7 repelling beads joined by 9 springs

Classical beads a to g move in three dimensions. Each of the springs ab, ae, bc, bf, cd, cg, de, df, ef has the energy r²/2, and each of the 21 pairs of beads adds 1/r², r being their distance. Springs can cross. Enclose the lowest energy E₀.

Bounds are rounded outwards (lower ones down, upper ones up), the best c down, and energies in other dimensions up. Gaps come from the printed bounds.

For any w > 0, 1/r² ≥ m(w) − wr²/2 with m = √(2w), and equality at w = 2/r⁴. Giving each pair a weight w leaves Σ m(w) plus a quadratic form in the positions, with the matrix Ω = L − L(w), where L is the springs' graph Laplacian and L(w) that of the weights. So Ω ⪰ 0 proves E₀ ≥ Σ m(w).

Equal weights. The degrees are 2, 3, 3, 3, 3, 3, 1, and det(λ − L) = λ(λ⁶ − 18λ⁵ + 128λ⁴ − 456λ³ + 847λ² − 760λ + 245). Its lowest nonzero root, 0.69391, must cover the eigenvalue 7w of L(w), so w = 0.09913 and E₀ ≥ 9.35.

Paths. There are 9, 9, 3 pairs at graph distances D = 1, 2, 3. Try w = c/D⁴. By Cauchy–Schwarz a pair's r² is at most D times the sum of r² along a shortest path, so it loads each spring there by c/D³, shared equally among such paths. The loads, divided by c, are
bc cd: 1 + 3/8 + (3/2)/27 = 1.4306
cg: 1 + 2/8 + 3/27 = 1.3611
ab de: 1 + 2/8 + 1/27 = 1.287
bf: 1 + 2/8 + (1/2)/27 = 1.2685
ae: 1 + 2/8 = 1.25
df: 1 + 1/8 + (1/2)/27 = 1.1435
ef: 1 + 1/8 = 1.125
Loads up to 1 keep Ω ⪰ 0, so c ≈ 0.6990. The unrounded c gives m ≈ 1.1824, 0.2956, 0.1314 and E₀ ≥ 13.69. Testing Ω directly allows c = 0.763, for 14.30.

Free weights. E is convex in the Gram matrix of the beads, so its minimum in 6 dimensions is easy to find, and its unrounded distances give the best w, here rounded down.
pairs | D | r | w | m
ab | 1 | 1.328 | 0.642 | 1.13314
ae | 1 | 1.312 | 0.674 | 1.16103
bc | 1 | 1.378 | 0.554 | 1.05262
bf | 1 | 1.323 | 0.653 | 1.14280
cd | 1 | 1.370 | 0.568 | 1.06583
cg | 1 | 1.298 | 0.705 | 1.18743
de | 1 | 1.307 | 0.685 | 1.17047
df | 1 | 1.227 | 0.883 | 1.32891
ef | 1 | 1.224 | 0.89 | 1.33417
ac | 2 | 2.404 | 0.0598 | 0.34583
ad | 2 | 2.155 | 0.0926 | 0.43035
af | 2 | 1.780 | 0.199 | 0.63087
bd | 2 | 1.709 | 0.234 | 0.68411
be | 2 | 1.754 | 0.211 | 0.64962
bg | 2 | 2.532 | 0.0486 | 0.31177
ce | 2 | 2.288 | 0.0729 | 0.38184
cf | 2 | 1.895 | 0.155 | 0.55678
dg | 2 | 2.513 | 0.0501 | 0.31654
ag | 3 | 3.594 | 0.0119 | 0.15427
eg | 3 | 3.555 | 0.0125 | 0.15811
fg | 3 | 3.143 | 0.0204 | 0.20199
Ω has the diagonal 0.321, 0.657, 0.885, 0.487, 0.455, 0.2, 0.152, and exact elimination finds only the positive pivots 0.321, 0.258, 0.316, 0.01, 0.002, 0.0006. So E₀ ≥ 15.3984. Weights of 14 digits (<0.01 s) give 15.405957, and with the best of 150 descents in 3D,
15.405957 ≤ E₀ ≤ 15.405958.

Relative to the upper bound, the gap is 39% with equal weights, 11% with paths, 7.2% with the best c and under 0.0001% with free weights. The relaxed optimum spans 3 dimensions (numerically), with Σx² = 9.68, 2.47, 0.987 along its principal axes. The best energies found in 1D (21.3180) and in 2D (15.8985) obey the same bound.